The band edge of a layered potential

(a) A particle on the line has H = −d²/dx² + V (ħ²/2m = 1). V is periodic, and each period has layers of widths w = (1/2, 1/4, 1/2, 1) and heights h = (0, 2, 8, 4). Enclose the bottom E₀ of the spectrum.
(b) As in (a), with h = (0, 2, 8, 10).
(c) As in (a), with h = (0, 2, 8, 16).

Bounds are rounded outwards (lower ones down, upper ones up), the free gap is rounded down, and the rank-one test's sum is rounded up. Percentages come from the rounded numbers as printed.

(a) The bottom belongs to a periodic function, and H ≥ V + W′ − W² for any W. The mean of V is μ = (1/2 + 4 + 4)/(9/4) = 34/9, an upper bound. With W′ = μ − V, W passes the interfaces at 0, 17/9, 7/3, 2/9, 0 plus a constant, so centring it gives E₀ ≥ 34/9 − (7/6)² = 29/12 > 2.416.

On one period −d²/dx² ≥ Δ(1 − |1⟩⟨1|), with Δ ≤ 4π²/(Σw)², the free gap, and |1⟩ the normalized constant. By Cauchy–Schwarz, H ≥ E if E < Δ and Σw/(h + Δ − E) ≤ Σw/Δ. Here 64π²/81 > 15/2 = Δ, and E = 14/5 passes the rank-one test: 5/47 + 5/134 + 5/127 + 10/87 ≤ 0.2981 ≤ 3/10. So E₀ ≥ 14/5 = 2.8.

For an upper bound let g be periodic with mean zero and g″ = V − μ, so that ∫Vg = −∫g′². At depth t in each layer, the first-order correction is
  g = 17/54 + 7t/9 − 17t²/9: ∫g′² = 79/486, ∫g² = 407/6480
  g = 25/108 − 10t/9 − 8t²/9: ∫g′² = 109/243, ∫g² = 287/77760
  g = −11/108 − 14t/9 + 19t²/9: ∫g′² = 151/486, ∫g² = 343/6480
  g = −19/54 + 5t/9 + t²/9: ∫g′² = 109/243, ∫g² = 187/4860
In all ∫g′² = 37/27, ∫g² = 4093/25920 and ∫(V − μ)g² = −43/3645. So 1 + g gives E₀ ≤ 34/9 + (−37/27 − 43/3645)/(9/4 + 4093/25920) < 3.204.

So 2.800 ≤ E₀ ≤ 3.204, a gap of 68% of the depth below V's mean (0.594). Numerically (uncertified) E₀ ≈ 3.1836. On the same scale the lower bounds 2.416 and 2.800 miss it by 129% and 65%, and the upper bounds 3.778 and 3.204 by 100% and 3.4%.

(b) The mean of V is μ = (1/2 + 4 + 10)/(9/4) = 58/9, an upper bound. With W′ = μ − V, W passes the interfaces at 0, 29/9, 13/3, 32/9, 0 plus a constant, so centring it gives E₀ ≥ 58/9 − (13/6)² = 7/4 = 1.75.

Here 64π²/81 > 15/2 = Δ, and E = 15/4 passes the rank-one test: 2/15 + 1/23 + 2/47 + 4/55 ≤ 0.2921 ≤ 3/10. So E₀ ≥ 15/4 = 3.75.

At depth t in each layer, the first-order correction is
  g = 53/216 + 22t/9 − 29t²/9: ∫g′² = 379/486, ∫g² = 3143/17280
  g = 143/216 − 7t/9 − 20t²/9: ∫g′² = 457/972, ∫g² = 4327/62208
  g = 71/216 − 17t/9 + 7t²/9: ∫g′² = 559/486, ∫g² = 1381/51840
  g = −91/216 − 10t/9 + 16t²/9: ∫g′² = 364/243, ∫g² = 15727/77760
In all ∫g′² = 421/108, ∫g² = 49801/103680 and ∫(V − μ)g² = −21017/29160. So 1 + g gives E₀ ≤ 58/9 + (−421/108 − 21017/29160)/(9/4 + 49801/103680) < 4.753.

So 3.750 ≤ E₀ ≤ 4.753, a gap of 58% of the depth below V's mean (1.74). Numerically (uncertified) E₀ ≈ 4.7094. On the same scale the lower bounds 1.750 and 3.750 miss it by 170% and 55%, and the upper bounds 6.445 and 4.753 by 100% and 2.5%.

(c) The mean of V is μ = (1/2 + 4 + 16)/(9/4) = 82/9, an upper bound. With W′ = μ − V, W passes the interfaces at 0, 41/9, 19/3, 62/9, 0 plus a constant, so centring it gives E₀ ≥ 82/9 − (31/9)² = −223/81 > −2.76, no better than min V.

Here 64π²/81 > 15/2 = Δ, and E = 4 passes the rank-one test: 1/7 + 1/22 + 1/23 + 2/39 ≤ 0.284 ≤ 3/10. So E₀ ≥ 4.

At depth t in each layer, the first-order correction is
  g = 19/108 + 37t/9 − 41t²/9: ∫g′² = 1237/486, ∫g² = 4901/12960
  g = 59/54 − 4t/9 − 32t²/9: ∫g′² = 124/243, ∫g² = 4553/19440
  g = 41/54 − 20t/9 − 5t²/9: ∫g′² = 1525/486, ∫g² = 67/864
  g = −53/108 − 25t/9 + 31t²/9: ∫g′² = 1069/243, ∫g² = 12403/19440
In all ∫g′² = 286/27, ∫g² = 1721/1296 and ∫(V − μ)g² = −2923/3645. So 1 + (2/3)g gives E₀ ≤ 82/9 + (−2288/243 − 11692/32805)/(9/4 + 1721/2916) < 5.68.

So 4.00 ≤ E₀ ≤ 5.68, a gap of 46% of the depth below V's mean (3.65). Numerically (uncertified) E₀ ≈ 5.462. On the same scale the lower bounds −2.76 and 4.00 miss it by 225% and 40%, and the upper bounds 9.12 and 5.68 by 100% and 6.0%.